Band bottom of a base-centred orthorhombic array of antidots with space group Cmcm

A particle in the infinite continuum has H = −∇²/(4π²) + V. The cell is spanned by perpendicular vectors of lengths 1, 1.25 and 1.5, with the extra translation (1/2, 1/2, 0). With centres in fractional coordinates, V = 1 in cubes of side 0.6 (parallel to the axes) centred at (0, 0.1, 1/4) and (0, 0.9, 3/4); and V = 0 elsewhere. Bound its least energy E₀.

Bounds are rounded outwards (lower ones down, upper ones up), and each term in a sum's upper bound is rounded up. Percentage widths come from the printed numbers.

The cubes fill f = 4×0.6³/1.875 ≈ 0.4608 of the cell. So ⟨V⟩ ≈ 0.46080, its variance is σ² ≈ 0.24846, and 0 ≤ E₀ ≤ 0.4608. Wave vectors are listed in the reciprocal basis, so exp(2πi G·r) is periodic for integers G = (h, j, l) with h + j even, and |G|² = h² + 0.64j² + (4/9)l². The ground state is periodic, and every wave but the constant has kinetic energy t = |G|² ≥ 4/9. Temple's bound fails, since 4/9 doesn't exceed ⟨V⟩. Capping all those t at 4/9 lowers H to 4/9 + V minus 4/9 times the projector on the constant. So E is a lower bound if 4/9 + V − E is positive, with harmonic mean at least 4/9. At E = 0.1593 that mean is 1/(0.4608/(4/9 + 0.8407) + 0.5392/(4/9 − 0.1593)) ≈ 0.44454.

The Fourier coefficients are V(G) = V f F S, where F is the product of sin x/x at x = π × side × each Cartesian component of G, and S is the mean of exp(−2πi G·r) over the centres. Let w sum |V(G)|² over a set of equivalent G, so that by Parseval the w total σ². Among the first shells, it vanishes for (0, 0, 1) and (0, 0, 3). Off the constant, H ≥ t, so by the Schur complement any E below 4/9 with Σ w/(t − E) ≤ ⟨V⟩ − E is a lower bound. Try E = 0.3428, with F and w calculated from unrounded values:

G | count | t | F | S | w | w/(t − 0.3428) ≤
(1, 1, 0) | 4 | 1.64 | 0.334 | 0.809 | 0.061989 | 0.04779
(0, 0, 2) | 2 | 16/9 | 0.234 | −1 | 0.023228 | 0.01619
(1, 1, 1) | 8 | 469/225 | 0.253 | −0.588 | 0.037485 | 0.02153
(0, 2, 0) | 2 | 2.56 | 0.042 | 0.309 | 7.00×10⁻⁵ | 0.00004
(0, 2, 1) | 4 | 676/225 | 0.031 | −0.951 | 0.0007599 | 0.00029
(1, 1, 2) | 8 | 769/225 | 0.078 | −0.809 | 0.006781 | 0.00221
(2, 0, 0) | 2 | 4 | −0.156 | 1 | 0.01032 | 0.00283

The remaining 0.10783, or 43% of σ², has t ≥ 976/225 and adds at most 0.02700. The total, 0.11788, is under ⟨V⟩ − E ≥ 0.11799, so E₀ ≥ 0.3428, which beats 0.1593.

Now keep all waves below t = Λ, and write [g] for a function's matrix in them. Schur's bound subtracts ([V²] − [V]²)/(Λ − E) from [V]. Capping the kinetic energy at Λ replaces [V] by [1/(Λ + V − E)]⁻¹ − Λ + E, since a positive g is at least [1/g]⁻¹. Either way, E is a lower bound if t plus that matrix has no eigenvalue below E.

waves | Λ | Ritz (upper) | Schur | capped | width/(⟨V⟩ − E₀) | time
1 | 4/9 | 0.47 | −0.05 | 0.15 | 423% | 4 ms
17 | 2.56 | 0.397 | 0.340 | 0.352 | 59% | 5 ms
43 | 5.64 | 0.392 | 0.372 | 0.374 | 24% | 8 ms
157 | 11.4 | 0.3868 | 0.3808 | 0.3811 | 7.5% | 39 ms
399 | 21.9 | 0.3855 | 0.3833 | 0.3834 | 2.8% | 0.3 s
983 | 40.3 | 0.38509 | 0.38425 | 0.38426 | 1.1% | 2.6 s

So 0.38426 ≤ E₀ ≤ 0.38509. The table's percentages take ⟨V⟩ − E₀ as 0.07571. From 157 waves on, the width falls about as Λ^−1.5. The Ritz state has kinetic energy 0.069, and 32% of its weight in the cubes, which fill 46%.

Second-order perturbation theory has Σw/t ≈ 0.037798 + 0.013066 + 0.017983 + 0.000027 + 0.000253 + 0.001984 + 0.002580, plus at most 0.02486. Its energy, in [0.3622, 0.3872], isn't placed on either side of E₀ by these bounds.

At other strengths:

V scaled by | ⟨V⟩ | capped, one wave | E₀ from 399 waves
−1 | −0.4608 | −0.8088 | [−0.5439, −0.5418]
0.25 | 0.1152 | 0.0838 | [0.11010, 0.11024]
1 | 0.4608 | 0.1593 | [0.3834, 0.3855]
4 | 1.8432 | 0.1926 | [0.943, 0.964]